Choosing moments to bound the energy of a seven-site piece of the triangular lattice in the attractive Hubbard model

The sites, with one orbital each, lie on a triangular grid:

 1   2   3   4
       5
     6   7

The eight nearest-neighbour bonds are 1–2–3–4, 5–6–7, 2–5, 3–5 and 5–7. The Hamiltonian is H = −t Σ hᵢⱼ + U Σ nᵢ↑nᵢ↓, where hᵢⱼ = Σσ (c†ᵢσ cⱼσ + h.c.) hops along a bond. Here t = −1 and U = −4, so energies are in units of |t|.

E₀ is the lowest energy of this finite lattice model with four electrons. Which of 10 families of constraints raise a lower bound on it most cheaply?

Bounds are rounded outwards (lower ones down, upper ones up). Unless stated otherwise, gaps and percentages come from the printed numbers.

The one-electron levels are −1.694, −1.618, −1, −0.330, 0.618, 1.330 and 2.694, so four free electrons close a shell below a gap of 0.618, at a total of −6.62. With the interaction, the best determinant found gives E₀ ≤ −10.60465, and a Lanczos vector of spin 0 over 441 determinants gives E₀ ≤ −11.30289. Their difference, 0.69824, serves as the correlation energy.

A ground state makes the matrix ⟨A†B⟩ positive semidefinite for A, B in any list of operators, and has ⟨A†(Σnᵢ − 4)⟩ = 0, so the least ⟨H⟩ under these conditions is a lower bound. The first list has 1, cᵢσ, nᵢ, nᵢ↑nᵢ↓, cᵢ↑cᵢ↓, the spins Sᵢ and their adjoints. Averaging over spin rotations and the four permutations of the sites that preserve H leaves 75 unknown moments, and the bound is −14.62312, which up to rounding is the free value plus U for two pairs. No state has the optimal moments found. They make site 2 empty, single and double with probabilities p₀ = 0.518, p₁ = 0.000 and p₂ = 0.482, for which Cauchy–Schwarz limits √(⟨h₁₂⟩² + ⟨h₂₃⟩² + ⟨h₂₅⟩²) to √(8p₁)(√p₀ + √p₂) = 0.00, yet they have √(1.178² + 0.968² + 1.009²) = 1.83.

At site 2 the equations of motion are
  [c₂↑, H] = c₁↑ + c₃↑ + c₅↑ − 4n₂↓c₂↑,
  [n₂↓c₂↑, H] = −4n₂↓c₂↑ + (n₂↓c₁↑ − S⁻₂c₁↓ + c†₁↓c₂↑c₂↓) + (n₂↓c₃↑ − S⁻₂c₃↓ + c†₃↓c₂↑c₂↓) + (n₂↓c₅↑ − S⁻₂c₅↓ + c†₅↓c₂↑c₂↓).
They suggest some of these 10 candidates, each taken together with adjoints, spin-rotated images and i ↔ j:
- Hubbard operators: nᵢ↓cᵢ↑ on the 7 sites
- bond hops: c†ᵢσ cⱼσ′ on the 8 bonds
- charge-dressed electrons: nᵢcⱼ↑ on the 8 bonds
- pair-dressed holes: c†ⱼ↓cᵢ↑cᵢ↓ on the 8 bonds
- assisted hops: Σσ (nᵢ,−σ − ½)c†ᵢσ cⱼσ on the 8 bonds
- distant charge dressings: nᵢcₖ↑ on the 8 pairs i, k two bonds apart
- distant pair dressings: c†ₖ↓cᵢ↑cᵢ↓ on the 8 pairs i, k two bonds apart
- two-site density matrices: ρ ⪰ 0 on the 8 bonds
- four-site density matrices: ρ ⪰ 0 on the 11 connected sets of four
- stationarity conditions: ⟨[H, A†B]⟩ = 0, true of any eigenstate, for A and B of the form cᵢ↑ or nᵢ↓cᵢ↑

Each round tries every candidate left. The table gives the share of the remaining gap that it closes, and in brackets the moments that it adds. Of those that close at least 2% and a third of the round's largest share, the best per added moment is kept. A row ends when its family is kept. We stop after six rounds. Figures for sets whose bounds aren't printed use unrounded values.

candidate | round 1 | round 2 | round 3 | round 4 | round 5 | round 6
Hubbard operators | 87% (27) | 76% (14)
bond hops | 86% (92) | 77% (84) | 30% (84) | 11% (67) | 0% (60) | 16% (7)
charge-dressed electrons | 0% (79) | 9% (66) | 73% (89)
pair-dressed holes | 0% (71) | 19% (63) | 27% (92) | 53% (124)
assisted hops | 66% (168) | 51% (155) | 11% (152) | 3% (134) | <0.1% (115) | 14% (8)
distant charge dressings | 0% (72) | 3% (72) | 1% (89) | 36% (99) | 28% (135) | 79% (58)
distant pair dressings | 0% (67) | 4% (67) | 3% (87) | 18% (144) | 28% (156) | 20% (64)
two-site density matrices | 58% (13)
four-site density matrices | 99% (2871) | 98% (2858) | 92% (2844) | 88% (2760) | 88% (2647)
stationarity conditions | 0% (31) | 14% (28) | 4% (22) | 18% (22) | 3% (22) | 8% (2)

round | added | moments | largest block | seconds for the kept set | E₀ ≥ | gap/correlation energy
1 | two-site density matrices | 88 | 8 | 0.05 | −12.68771 | 198%
2 | Hubbard operators | 102 | 8 | 0.09 | −11.63139 | 47%
3 | charge-dressed electrons | 191 | 16 | 0.06 | −11.39193 | 13%
4 | pair-dressed holes | 315 | 24 | 0.2 | −11.34509 | 6.0%
5 | four-site density matrices | 2962 | 24 | 20 | −11.30795 | 0.72%
6 | distant charge dressings | 3020 | 28 | 16 | −11.30397 | 0.15%

The pair-dressed holes work together with the two-site density matrices: they raise the bound by under 0.001 in round 1, but by 0.263 in round 2. Once the Hubbard operators are in, the gain from four-site density matrices falls from 1.353 to 0.302. Leaving one family out of the final set multiplies its gap by 1.00 (two-site density matrices), 3.9 (Hubbard operators), 8.5 (charge-dressed electrons), 4.3 (pair-dressed holes), 28 (four-site density matrices) and 4.7 (distant charge dressings).

Here are some uncertified moments of the optima found, beside the symmetry-averaged trial state's. Some spin correlations are left out.

moment | round 1 | round 2 | round 6 | trial state
⟨n₁⟩ | 0.236 | 0.138 | 0.172 | 0.171
⟨n₂⟩ | 0.786 | 0.979 | 1.095 | 1.096
⟨n₅⟩ | 1.045 | 1.113 | 1.238 | 1.238
⟨n₆⟩ | 0.456 | 0.326 | 0.114 | 0.114
⟨n₁↑n₁↓⟩ | 0.063 | 0.031 | 0.044 | 0.044
⟨n₂↑n₂↓⟩ | 0.337 | 0.394 | 0.419 | 0.419
⟨n₅↑n₅↓⟩ | 0.462 | 0.444 | 0.489 | 0.488
⟨n₆↑n₆↓⟩ | 0.200 | 0.128 | 0.031 | 0.031
⟨h₁₂⟩ | −0.782 | −0.641 | −0.725 | −0.725
⟨h₂₃⟩ | −0.809 | −0.947 | −1.018 | −1.019
⟨h₂₅⟩ | −0.893 | −0.898 | −0.932 | −0.932
⟨h₅₆⟩ | −0.757 | −0.609 | −0.571 | −0.570
⟨h₆₇⟩ | −0.363 | −0.184 | 0.079 | 0.079
⟨S₁·S₂⟩ | – | – | −0.045 | −0.045
⟨S₂·S₃⟩ | – | – | −0.070 | −0.070
⟨S₂·S₅⟩ | – | – | −0.062 | −0.062
⟨S₅·S₆⟩ | – | – | −0.029 | −0.029

The mean occupations per one-electron orbital, each rounded on its own, are:

level | round 1 | round 2 | round 6 | trial state
−1.694 | 1.768 | 1.641 | 1.755 | 1.755
−1.618 | 1.502 | 1.548 | 1.708 | 1.709
−1.000 | 0.637 | 0.418 | 0.074 | 0.074
−0.330 | 0.042 | 0.133 | 0.144 | 0.143
0.618 | 0.039 | 0.127 | 0.131 | 0.131
1.330 | 0.007 | 0.089 | 0.092 | 0.092
2.694 | 0.003 | 0.045 | 0.096 | 0.097

With the multipliers checked in interval arithmetic, the families kept give −11.30397 ≤ E₀ ≤ −11.30289. For other values of U, here is the bracket with the first list and Hubbard operators, and the share of it that one more family closes. Families that would need 1800 moments or more in the original model are left out.

U | −8 | −2 | 1 | 2 | 4 | 8 | 16
E₀ ≤ | −17.948 | −8.630 | −5.893 | −5.358 | −5.088 | −4.868 | −4.734
E₀ ≥ | −18.487 | −8.835 | −6.016 | −5.850 | −5.837 | −5.830 | −5.826
bond hops | 23% | 34% | 46% | 49% | 54% | 56% | 57%
charge-dressed electrons | 75% | 76% | 84% | 40% | 52% | 58% | 59%
pair-dressed holes | 29% | 28% | 18% | 5% | 2% | 1% | 1%
assisted hops | 24% | 24% | 9% | 16% | 36% | 47% | 56%
distant charge dressings | 2% | 0.5% | 5% | 3% | 5% | 4% | 3%
distant pair dressings | 1% | 2% | 1% | 0.1% | <0.1% | <0.1% | 0%
two-site density matrices | 22% | 30% | 12% | 3% | 13% | 14% | 13%
stationarity conditions | 7% | 7% | 6% | 5% | 4% | 3% | 2%